A donor in a prolate valley and a magnetic field

The masses along x, y and z are 1, 1 and 5. In effective atomic units H = ½(p_x + A_x)² + ½(p_y + A_y)² + 0.1p_z² − 1/r, with A = ½(−y, x, 0) for a field B = 1. Enclose E, the second level with L_z = m = −2 and even parity under z → −z, in the 3D continuum.

Bounds are rounded outwards (lower ones down, upper ones up). Gaps and percentages come from the printed numbers.

Without the attraction the spectrum starts at E₀ = 0.5, the lowest Landau level.

Lowering every inverse mass to 0.2 and dropping the harmonic term leaves a Coulomb level with n = 4, so E ≥ −1/(2·0.2·4²) − 1 ≥ −1.1563.

To prove E ≥ ε, show that H − ε has at most one negative eigenvalue. For a share t of the kinetic energy, write H − ε = [t(p² + λ²)/2 − 1/r] + W. The bracket is diagonal in the Sturmians, which are Coulomb functions with the common exponent λ and ⟨1/r⟩ = 1. Its entries are tλn − 1, with n = radial nodes + ℓ + 1, so only the first few are negative. W is a sum of squares ‖Xψ‖². Projecting each Xψ on a few Sturmians can only lower it, and leaves a finite matrix (Bazley–Fox).

Take t = 0.2, λ = 0.75 and ε = 0.1437, so that W = 0.4|p_x − ip_y − ½i(x − iy)|² + 0.025(x² + y²) + 0.00005 in this sector, where |X|² means X†X. Drop the last term, which is positive. Let c₁ to c₈ be ψ's coefficients on (nℓ) = 3d, 4d, 5d, 5g, 6d, 6g, 7d, 7g. The bracket is nonnegative on all others, and on these it gives
  −0.55c₁² − 0.4c₂² − 0.25c₃² − 0.25c₄² − 0.1c₅² − 0.1c₆² + 0.05c₇² + 0.05c₈².
Projected on n ≤ 5, the term in |p_x − ip_y − ½i(x − iy)|² adds
  4.483(c₁ − 1.839c₂ + 1.326c₃ − 0.5611c₄ − 0.4153c₅ + 0.2266c₆ + 0.04769c₇ − 0.02779c₈)²
  + 4.831(c₂ − 2.438c₃ + 0.1793c₄ + 1.694c₅ − 0.6501c₆ − 0.3522c₇ + 0.2052c₈)².
The term in x² + y² adds
  2.133(c₁ − (√6/2)c₂ + (√21/7)c₃ − (5√7/42)c₄ − (√14/28)c₅ + (√70/84)c₆)²
  + 3.200(c₂ − (3√14/7)c₃ + (5√42/189)c₄ + (3√21/14)c₅ − 0.3524c₆ − (√21/21)c₇ + 0.1271c₈)²
  + 1.849(c₃ − (31√6/52)c₅ + (3√6/13)c₇)²
  + 2.140(c₄ − (7√10/26)c₆ + (2√55/65)c₈)²
  + 0.4308(c₅ − (2/3)c₇)²
  + 1.379(c₆ − (√22/11)c₈)².
The sum has the diagonal 6.07, 26.0, 47.3, 3.76, 22.0, 5.52, 1.59, 0.671. Eliminating c₈ down to c₁ gives the pivots 0.671, 1.30, 0.554, 2.16, 0.830, 0.695, −1.81, 0.112. With only one negative pivot, E ≥ 0.1437.

Now every square is projected on n ≤ N + 1 and ℓ ≤ max ℓ + 1. The upper bound is Rayleigh–Ritz's on n ≤ N, with its own λ, and both are checked in interval arithmetic.
N | max ℓ | functions | λ | t | lower | upper | gap/binding | seconds, given λ
4 | 3 | 2 | 1.9 | 0.097 | 0.17 | 1.4 | 5.5 | 0.09
5 | 4 | 4 | 1.7 | 0.094 | 0.223 | 0.350 | 0.56 | 0.09
7 | 6 | 9 | 1.7 | 0.077 | 0.2724 | 0.289 | 0.074 | 0.1
9 | 8 | 16 | 2 | 0.064 | 0.27421 | 0.2767 | 0.011 | 0.1
12 | 11 | 30 | 2.5 | 0.048 | 0.274355 | 0.27458 | 0.0010 | 0.1
16 | 15 | 56 | 2.5 | 0.048 | 0.27437009 | 0.2743756 | 2.4e-5 | 0.1
22 | 19 | 108 | 3 | 0.037 | 0.27437037 | 0.27437052 | 6.6e-7 | 0.1
The binding energy obeys 0.22562948 ≤ E₀ − E ≤ 0.22562963, and relative gaps use its lower end. The earlier lower bounds fall short of the best upper one by 634% (heaviest mass) and 58% (the worked projection).

At N = 16 and ε = 0.27437009, W = 0.476|p_x − ip_y − ½i(x − iy)|² + 0.006(x² + y²) + 0.076p_z² + 0.00362991. Without the term in |p_x − ip_y − ½i(x − iy)|², the bound is −0.08; without x² + y², the bound is 0.239; without p_z², the bound is 0.176.

Keeping only the lowest angular momenta, at N = 16 and the same λ, with t searched afresh:
max ℓ | its weight in ψ at N = 22 (uncertified) | lower | upper
2 | 0.1461 | 0.208 | 1.00
4 | 0.7807 | 0.2694 | 0.288
6 | 0.0635 | 0.27360 | 0.2780
8 | 0.0086 | 0.274275 | 0.27506
10 | 9.7e-4 | 0.274357 | 0.27451

The best Ritz function's moments (uncertified) are ⟨1/r⟩ ≈ 0.304, ⟨x² + y²⟩ ≈ 5.70, ⟨z²⟩ ≈ 8.25, ⟨p_x² + p_y²⟩ ≈ 1.58 and ⟨p_z²⟩ ≈ 0.741.

Other levels, bounded the same way:
sector | level | lower | upper | level − E ≥ | ≤
m = 0, even in z | 1 | −0.67653 | −0.67642 | −0.95091 | −0.95079
m = 0, odd in z | 1 | −0.04810 | −0.04808 | −0.32248 | −0.32245
m = −1, even in z | 1 | −0.05750 | −0.05749 | −0.33188 | −0.33186
m = −2, even in z | 1 | 0.08357 | 0.08358 | −0.19081 | −0.19079

Varying B:
B | E₀ | binding at least | at most
0.3 | 0.15 | 0.14998 | 0.14999
0.7 | 0.35 | 0.20047 | 0.20048
1 | 0.5 | 0.22562 | 0.22563
1.4 | 0.7 | 0.25154 | 0.25156